Kerr modes with pair creation on a star with four arms

The a are boson annihilation operators, with no limit on the numbers n = a†a. Enclose the lowest eigenvalue E₀ of
  (a) H = −4a₁†a₁ − 2a₂†a₂ − 2a₃†a₃ − 2a₄†a₄ − 2a₅†a₅ + a₁†²a₁² + a₂†²a₂² + a₃†²a₃² + a₄†²a₄² + a₅†²a₅² − (4a₁ + 6a₂ + 6a₃ + 6a₄ + 6a₅ + a₁a₂ + a₁a₃ + a₁a₄ + a₁a₅ + h.c.)
  (b) H = 4a₂†a₂ + 4a₃†a₃ + 4a₄†a₄ + 4a₅†a₅ + 3a₁†²a₁² + a₂†²a₂² + a₃†²a₃² + a₄†²a₄² + a₅†²a₅² − (2a₁ + 8a₂ + 8a₃ + 8a₄ + 8a₅ + a₁a₂ + a₁a₃ + a₁a₄ + a₁a₅ + h.c.)
  (c) H = −2a₁†a₁ + 4a₂†a₂ − 2a₃†a₃ − 2a₄†a₄ + 4a₅†a₅ + a₁†²a₁² + a₂†²a₂² + a₃†²a₃² + a₄†²a₄² + 2a₅†²a₅² − (12a₁ + 8a₂ + 6a₃ + 6a₄ + 12a₅ + a₁a₂ + 4a₁a₃ + 4a₁a₄ + 2a₁a₅ + h.c.)

Bounds are rounded outwards (lower ones down, upper ones up). Percentages come from the rounded numbers as printed.

(a) With |A|² = A†A, put each term that changes the n's into a square:
  |a₁ − a₂†|² = 1 + a₁†a₁ + a₂†a₂ − (a₁a₂ + h.c.)
  |a₁ − a₃†|² = 1 + a₁†a₁ + a₃†a₃ − (a₁a₃ + h.c.)
  |a₁ − a₄†|² = 1 + a₁†a₁ + a₄†a₄ − (a₁a₄ + h.c.)
  |a₁ − a₅†|² = 1 + a₁†a₁ + a₅†a₅ − (a₁a₅ + h.c.)
  2|−2 + a₁|² = 8 + 2a₁†a₁ − (4a₁ + h.c.)
  3|−2 + a₂|² = 12 + 3a₂†a₂ − (6a₂ + h.c.)
  3|−2 + a₃|² = 12 + 3a₃†a₃ − (6a₃ + h.c.)
  3|−2 + a₄|² = 12 + 3a₄†a₄ − (6a₄ + h.c.)
  3|−2 + a₅|² = 12 + 3a₅†a₅ − (6a₅ + h.c.)
Since a†²a² = n(n − 1), what is left is −60 and a function of each whole number n:
  n₁(n₁ − 1) − 10n₁ ≥ −30, at n₁ = 5
  n₂(n₂ − 1) − 6n₂ ≥ −12, at n₂ = 3
  n₃(n₃ − 1) − 6n₃ ≥ −12, at n₃ = 3
  n₄(n₄ − 1) − 6n₄ ≥ −12, at n₄ = 3
  n₅(n₅ − 1) − 6n₅ ≥ −12, at n₅ = 3
The squares are nonnegative, so adding all this gives E₀ ≥ −138.

For an upper bound, take coherent states with α = (2.2, 1.8, 1.8, 1.8, 1.8), which replace each a and a† by its α. Then ⟨H⟩ = −4·4.84 − 2·3.24 − 2·3.24 − 2·3.24 − 2·3.24 + 23.4256 + 10.4976 + 10.4976 + 10.4976 + 10.4976 − 8·2.2 − 12·1.8 − 12·1.8 − 12·1.8 − 12·1.8 − 2·3.96 − 2·3.96 − 2·3.96 − 2·3.96 = −115.544.

Hence −138 ≤ E₀ ≤ −115.544, a gap of 19% of the trial energy's depth below the vacuum (at 0).

(b) Take
  |a₁ − a₂†|² = 1 + a₁†a₁ + a₂†a₂ − (a₁a₂ + h.c.)
  |a₁ − a₃†|² = 1 + a₁†a₁ + a₃†a₃ − (a₁a₃ + h.c.)
  (1/12)|4a₁ − 3a₄†|² = 3/4 + (4/3)a₁†a₁ + (3/4)a₄†a₄ − (a₁a₄ + h.c.)
  (1/12)|4a₁ − 3a₅†|² = 3/4 + (4/3)a₁†a₁ + (3/4)a₅†a₅ − (a₁a₅ + h.c.)
  (1/3)|−3 + 2a₁|² = 3 + (4/3)a₁†a₁ − (2a₁ + h.c.)
  (4/3)|−3 + 2a₂|² = 12 + (16/3)a₂†a₂ − (8a₂ + h.c.)
  (4/3)|−3 + 2a₃|² = 12 + (16/3)a₃†a₃ − (8a₃ + h.c.)
  (4/3)|−3 + 2a₄|² = 12 + (16/3)a₄†a₄ − (8a₄ + h.c.)
  (4/3)|−3 + 2a₅|² = 12 + (16/3)a₅†a₅ − (8a₅ + h.c.)
What is left is −109/2 and
  3n₁(n₁ − 1) − 6n₁ ≥ −6, at n₁ = 1
  n₂(n₂ − 1) − (7/3)n₂ ≥ −8/3, at n₂ = 2
  n₃(n₃ − 1) − (7/3)n₃ ≥ −8/3, at n₃ = 2
  n₄(n₄ − 1) − (25/12)n₄ ≥ −13/6, at n₄ = 2
  n₅(n₅ − 1) − (25/12)n₅ ≥ −13/6, at n₅ = 2
So E₀ ≥ −421/6 ≥ −70.1667.

For an upper bound, take coherent states with α = (1, 1.2, 1.2, 1.2, 1.2). Then ⟨H⟩ = 4·1.44 + 4·1.44 + 4·1.44 + 4·1.44 + 3 + 2.0736 + 2.0736 + 2.0736 + 2.0736 − 4 − 16·1.2 − 16·1.2 − 16·1.2 − 16·1.2 − 2·1.2 − 2·1.2 − 2·1.2 − 2·1.2 = −56.0656.

Hence −70.1667 ≤ E₀ ≤ −56.0656, a gap of 25% of the trial energy's depth below the vacuum (at 0).

(c) Take
  (1/6)|2a₁ − 3a₂†|² = 3/2 + (2/3)a₁†a₁ + (3/2)a₂†a₂ − (a₁a₂ + h.c.)
  4|a₁ − a₃†|² = 4 + 4a₁†a₁ + 4a₃†a₃ − (4a₁a₃ + h.c.)
  4|a₁ − a₄†|² = 4 + 4a₁†a₁ + 4a₄†a₄ − (4a₁a₄ + h.c.)
  (1/3)|2a₁ − 3a₅†|² = 3 + (4/3)a₁†a₁ + 3a₅†a₅ − (2a₁a₅ + h.c.)
  4|−3 + a₁|² = 36 + 4a₁†a₁ − (12a₁ + h.c.)
  (4/3)|−3 + 2a₂|² = 12 + (16/3)a₂†a₂ − (8a₂ + h.c.)
  3|−2 + a₃|² = 12 + 3a₃†a₃ − (6a₃ + h.c.)
  3|−2 + a₄|² = 12 + 3a₄†a₄ − (6a₄ + h.c.)
  2|−3 + 2a₅|² = 18 + 8a₅†a₅ − (12a₅ + h.c.)
What is left is −205/2 and
  n₁(n₁ − 1) − 16n₁ ≥ −72, at n₁ = 8
  n₂(n₂ − 1) − (17/6)n₂ ≥ −11/3, at n₂ = 2
  n₃(n₃ − 1) − 9n₃ ≥ −25, at n₃ = 5
  n₄(n₄ − 1) − 9n₄ ≥ −25, at n₄ = 5
  2n₅(n₅ − 1) − 7n₅ ≥ −10, at n₅ = 2
So E₀ ≥ −1429/6 ≥ −238.1667.

For an upper bound, take coherent states with α = (2.6, 1.4, 2.2, 2.2, 1.4). Then ⟨H⟩ = −2·6.76 + 4·1.96 − 2·4.84 − 2·4.84 + 4·1.96 + 45.6976 + 3.8416 + 23.4256 + 23.4256 + 2·3.8416 − 24·2.6 − 16·1.4 − 12·2.2 − 12·2.2 − 24·1.4 − 2·3.64 − 8·5.72 − 8·5.72 − 4·3.64 = −197.6864.

Hence −238.1667 ≤ E₀ ≤ −197.6864, a gap of 20% of the trial energy's depth below the vacuum (at 0).